Temple and Schur bounds for Cu₄ as a cubane

All 4 sites are Cu²⁺ (s = 1/2). H = Σ J Sᵢ·Sⱼ over 6 bonds (model values, cm⁻¹):
J = 22 on 1–2
J = 20 on 1–4, 2–3, 3–4
J = 16 on 1–3, 2–4
Bound E(S), the lowest energy of total spin S, and find the ground state's spin.

Bounds are rounded outwards (lower ones down, upper ones up), and the terms of Schur's sum are rounded up. Errors and differences come from the printed numbers.

With S(…) summing spins, H is H₀ = 16 S₁·S₃ + 16 S₂·S₄ + 20 S(1,3)·S(2,4) plus V = 2 S₁·S₂. If S(1,3) and S(2,4) have spins a and b, H₀ has Kambe's levels ε = −2 a(a+1) − 2 b(b+1) + 10 S(S+1) − 24. Also 2 S₁·S₂ ≥ −2×(1/2)×(1/2 + 1) = −1.5.

By Weyl, a sector's nth level is at least its nth ε − 1.5; ρ is this bound for n = 2. Its first Kambe state has ⟨H⟩ = η ≥ E, where each bond of V adds J × projection factors × the dot product of the groups it joins. V's squared elements w to other states follow from 6j symbols, and only nonzero ones are listed. Temple gives E ≥ η − Σw/(ρ − η) if η < ρ. The Schur complement gives E ≥ L if L < ρ and Σ w/(ε − 1.5 − L) ≤ η − L.

S = 1, 3 multiplets: (a, b) = (1, 1) at ε = −12, (0, 1) at −8, (1, 0) at −8.
  η = −12 + 2×(1/2)×(1/2)×(−1) = −12.5, and ρ = −9.5.
  To (0, 1) at −8: w = 2²×1/8 = 0.5
  To (1, 0) at −8: w = 2²×1/8 = 0.5
  Temple: E ≥ −12.5 − 1/3 ≥ −12.834.
  Schur: L = −12.803 works, as 0.5/3.303 + 0.5/3.303 ≤ 0.1514 + 0.1514 = 0.3028 ≤ 0.303.

S = 0, 2 multiplets: (a, b) = (1, 1) at ε = −32, (0, 0) at −24.
  η = −32 + 2×(1/2)×(1/2)×(−2) = −33, and ρ = −25.5.
  To (0, 0) at −24: w = 2²×3/16 = 0.75
  Temple: E ≥ −33 − 0.75/7.5 ≥ −33.100.
  Schur: L = −33.099 works, as 0.75/7.599 ≤ 0.0987 ≤ 0.099.

Diagonalization certifies −12.7361 ≤ E(1) ≤ −12.7360. Errors from that upper end, relative to η − E ≈ −12.5 + 12.736 = 0.236, with Schur and Ritz keeping the lowest Kambe states exactly:
  Weyl: ≥ −13.5 (324%)
  Temple: ≥ −12.834 (42%)
  1 state: ≥ −12.803 (28%), ≤ −12.5 (100%)
Second-order perturbation theory, −12.5 − 0.5/4 − 0.5/4 ≈ −12.750, is too low by 5.9% of η − E.

For other spins Weyl gives E(2) ≥ 26.5 from (1, 1). So S = 0 is lowest, by between −12.7361 + 33 = 20.2639 and −12.736 + 33.099 = 20.363 cm⁻¹.